A ground-state bootstrap for a spin-½ chain with XX, XZ and ZX terms

Each site n ∈ ℤ has a spin ½, with Pauli matrices Xₙ, Yₙ, Zₙ, and

H = Σₙ [−XₙXₙ₊₁ + 1.5 (XₙZₙ₊₁ + ZₙXₙ₊₁)].

Without a trial state, bound ⟨ZₙXₙ₊₁⟩ and the energy per site, e, in every translation-invariant ground state.

Bounds are rounded outwards (lower ones down, upper ones up). Widths and percentages come from the printed bounds.

A ground state is stationary and no local operator A can lower its energy, so ⟨[H, A]⟩ = 0 and ⟨A†[H, A]⟩ ≥ 0. Here

[H, Xₙ] = 2i(1.5Xₙ₋₁Yₙ + 1.5YₙXₙ₊₁),
[H, Yₙ] = 2i(−1.5Xₙ₋₁Xₙ − Xₙ₋₁Zₙ + 1.5Zₙ₋₁Zₙ − 1.5XₙXₙ₊₁ − ZₙXₙ₊₁ + 1.5ZₙZₙ₊₁),
[H, Zₙ] = 2i(Xₙ₋₁Yₙ − 1.5Zₙ₋₁Yₙ + YₙXₙ₊₁ − 1.5YₙZₙ₊₁).

A semidefinite program over locally translation-invariant density matrices on three spins gives only ⟨ZₙXₙ₊₁⟩ ≥ −0.708. Each line adds one equation, or the real part of one inequality, rescaled and with its strings translated to the origin. It was picked for its gain and brevity, from up to 12 violated ones tried at that step. Its value at the previous optimum and the program's new bound follow. Any last steps that gained almost nothing are left out.
- A = Y₁: ⟨3X₁X₂ + X₁Z₂ + Z₁X₂ − 3Z₁Z₂⟩ = 0 (was −0.79), and still ⟨ZₙXₙ₊₁⟩ ≥ −0.708.
- A = 2X₂ − iX₁Y₂ − iY₁Z₂: ⟨4X₁X₂ − 15X₁Z₂ + 3Y₁Y₂ − 3Z₁X₂ − 3X₁X₃ − 2Z₁X₃ + 3Z₁Z₃⟩ ≥ 6 (was −9.99), and now ⟨ZₙXₙ₊₁⟩ ≥ −0.684.
- A = Z₁ − 2X₂ + 2iX₁Y₂: ⟨20X₁X₂ − 51X₁Z₂ + 12Y₁Y₂ − 15Z₁X₂ + 8Z₁Z₂ − 24X₁X₃⟩ ≥ 24 (was 20.13), and now ⟨ZₙXₙ₊₁⟩ ≥ −0.682.

Starting afresh from ⟨ZₙXₙ₊₁⟩ ≤ 0.708:
- A = X₁ − iY₁X₂: ⟨2X₁X₂ − 3X₁Z₂ − 6Z₁X₂ − 3X₁X₃⟩ ≥ 3 (was −4.69), and now ⟨ZₙXₙ₊₁⟩ ≤ 0.006.
- A = 2Y₁Y₂ − 2Z₁X₂ − Z₁Z₂: ⟨18X₁X₂ − 13X₁Z₂ − 29Z₁X₂ + 6Z₁Z₂ + 20X₁X₃ − 14X₁Z₃ − 6Z₁X₃ + 12Z₁Z₃⟩ ≥ 0 (was −21.63), and now ⟨ZₙXₙ₊₁⟩ ≤ −0.001.
- A = Y₁: ⟨3X₁X₂ + X₁Z₂ + Z₁X₂ − 3Z₁Z₂⟩ = 0 (was −1.03), and now ⟨ZₙXₙ₊₁⟩ ≤ −0.020.
- A = 2Z₂ + iY₁X₂ + 2iZ₁Y₂: ⟨36X₁X₂ − 15X₁Z₂ + 12Y₁Y₂ − 57Z₁X₂ + 8Z₁Z₂ + 12X₁X₃ − 8X₁Z₃ + 16Z₁X₃ − 12Z₁Z₃⟩ ≥ 24 (was 1.54), and now ⟨ZₙXₙ₊₁⟩ ≤ −0.039.

Starting afresh from e ≤ 2.346:
- A = 2Y₂ + iX₁X₂ − iZ₁Z₂: ⟨10X₁X₂ − 21X₁Z₂ − 12Y₁Y₂ − 21Z₁X₂ − 6X₁X₃ + 4Z₁X₃ − 6Z₁Z₃⟩ ≥ 12 (was −43.13), and now e ≤ 0.069.
- A = 2Z₁ − 2X₂ + iY₁Z₂: ⟨20X₁X₂ − 33X₁Z₂ + 24Y₁Y₂ − 15Z₁X₂ + 8X₁Z₃ − 12Z₁Z₃⟩ ≥ 12 (was −21.40), and now e ≤ 0.018.
- A = X₁Z₂ − Y₁Y₂ + 2Z₁X₂: ⟨12X₁X₂ − 6X₁Z₂ − 15Z₁X₂ − 4Z₁Z₂ + 9X₁X₃ − 4X₁Z₃ − 2Z₁X₃ + 9Z₁Z₃⟩ ≥ 0 (was −18.18), and now e ≤ −0.495.

The state may be averaged over complex conjugation and over the Pauli strings that commute with H, which settles many equations. With the remaining ones that fit the window (for single strings A within it), and the inequalities of all A on k adjacent spins, the bounds are as follows. Widths are those of e, relative to the estimate |e| ≈ 2.22409 from the trial state below.

spins | k | equations | ⟨ZₙXₙ₊₁⟩ | e | width / |e| | time
3 | 2 | 1 | −0.677 to −0.255 | −2.346 to −1.054 | 58% | 0.06 s
4 | 3 | 14 | −0.653 to −0.389 | −2.346 to −1.504 | 38% | 0.2 s
5 | 3 | 40 | −0.615 to −0.432 | −2.256 to −1.600 | 29% | 0.5 s
6 | 3 | 200 | −0.611 to −0.450 | −2.256 to −1.701 | 25% | 8 s

A matrix-product state of bond dimension 16 has ⟨ZₙXₙ₊₁⟩ = −0.5684 and proves e ≤ −2.22409. On six spins:

conditions | ⟨ZₙXₙ₊₁⟩
equations only | −0.667 to 0.667
equations, k = 1 | −0.667 to 0.667
equations, k = 2 | −0.620 to −0.304
equations, k = 3 | −0.611 to −0.450
e ≤ −2.22409 only | −0.636 to −0.535
equations, k = 3, e ≤ −2.22409 | −0.596 to −0.561

The interval from commutators, of width 0.161, is 1.6 times wider than the one from the trial energy, of width 0.101. On six spins positivity alone gives e ≥ −2.256, and commutators add nothing to these digits. Without a trial state, the best bounds are −0.611 ≤ ⟨ZₙXₙ₊₁⟩ ≤ −0.450 and −2.256 ≤ e ≤ −1.701. They come from the first table's row for six spins. The programs' certificates are not printed.